Gap of an XYZ ferromagnet at its factorizing field on the diamond lattice

Spins ½ sit on the diamond lattice (each site has 4 neighbours). H sums a term h over the bonds: P + (3/2)Q, where P projects on 3|↑↑⟩ − 5|↓↓⟩ and Q on the singlet. Bound the least nonzero level Δ in the limit of large tori.

All bounds are rounded outwards (lower ones down, upper ones up). The percentage width comes from the printed bounds.

In Pauli matrices, h = 5/8 − (81/136)XX′ − (21/136)YY′ − (1/8)ZZ′ − (2/17)(Z + Z′). The two uniform products of |↑⟩ ± (√15/5)|↓⟩ have zero energy, and overlap by 1/4 per site.

Upper bounds. Call one ground state's spin 0 and the orthogonal spin 1. Then h gives 01 the energy 81/68 and 11 the energy 2/17, with amplitude −21/68 for 01 ↔ 10 and −√15/17 for 01 ↔ 11. Waves of a few flips become orthogonal to both ground states on large tori. One flip spread evenly over all sites costs 4 × 15/17 = 60/17. The normalized uniform waves of one flip and two on bonds have the matrix [[60/17,−2√30/17], [−2√30/17,247/34]], whose lowest level gives Δ ≤ 3.43. Bloch waves of all configurations within 1, 2 moves of one flip (6, 30 per cell, 0.02 s) give 3.43, 3.42, and 96.6% of the best one's weight is on single flips. Allowing up to 4 moves gains nothing in the first 3 digits.

Lower bounds come from H² ≥ γH. In H², products of disjoint bonds are ≥ 0, and adjacent ones obey {h,h′} ≥ −c(h + h′), with c set by the worse parity sector of three spins:
on ↓↑↑, ↑↓↑, ↑↑↓, ↓↓↓: h + h′ = [[69,−51,0,−30], [−51,102,−51,0], [0,−51,69,−30], [−30,0,−30,100]]/68, {h,h′} = [[1836,−3519,3501,−3030], [−3519,5202,−3519,3060], [3501,−3519,1836,−3030], [−3030,3060,−3030,5000]]/4624, c = 0.3549 ≤ 0.355
Also h ≤ h² ≤ (3/2)h. So each bond is left with γ = 1 − 6 × 0.355 ≈ −1.1, which proves nothing.

Knabe's argument squares the star of bonds at each site, which counts each adjacent pair once and each h² twice. The star of 4 has gap ≥ 0.992 (a root of 4624x⁴ − 55624x³ + 225825x² − 352332x + 177120). Then each bond is left with γ = 0.992 + 0.992 − 3/2, and Δ ≥ 0.484.
The hexagons of bonds have gap ≥ 1.35. Square each instead, with weight 1/2 so that no product is overcounted, correct the count of h², and pay c for the adjacent pairs left over. Then each bond is left with γ = 3 × 1.35 − 3, and Δ ≥ 21/20.

A semidefinite program instead splits H² − γH, sharing out its nearby products and each P and Q among clusters so that every cluster's operator is ≥ 0:
clusters added | shapes so far | unknown weights | Δ ≥ | seconds
three connected sites | 1 | 2 | fails (≈ −0.76) | 0.01
a site with its neighbours and all their mutual bonds | 2 | 5 | 0.845 | 0.03
loops of 6 sites | 3 | 10 | 2.83 | 0.09
all connected sets of 4 | 6 | 25 | 2.83 | 0.1
all connected sets of 5 | 12 | 87 | 2.86 | 0.2
Without the products of disjoint bonds, the last row would give 0.845.

So 2.86 ≤ Δ ≤ 3.42, a width of 16% of the upper bound.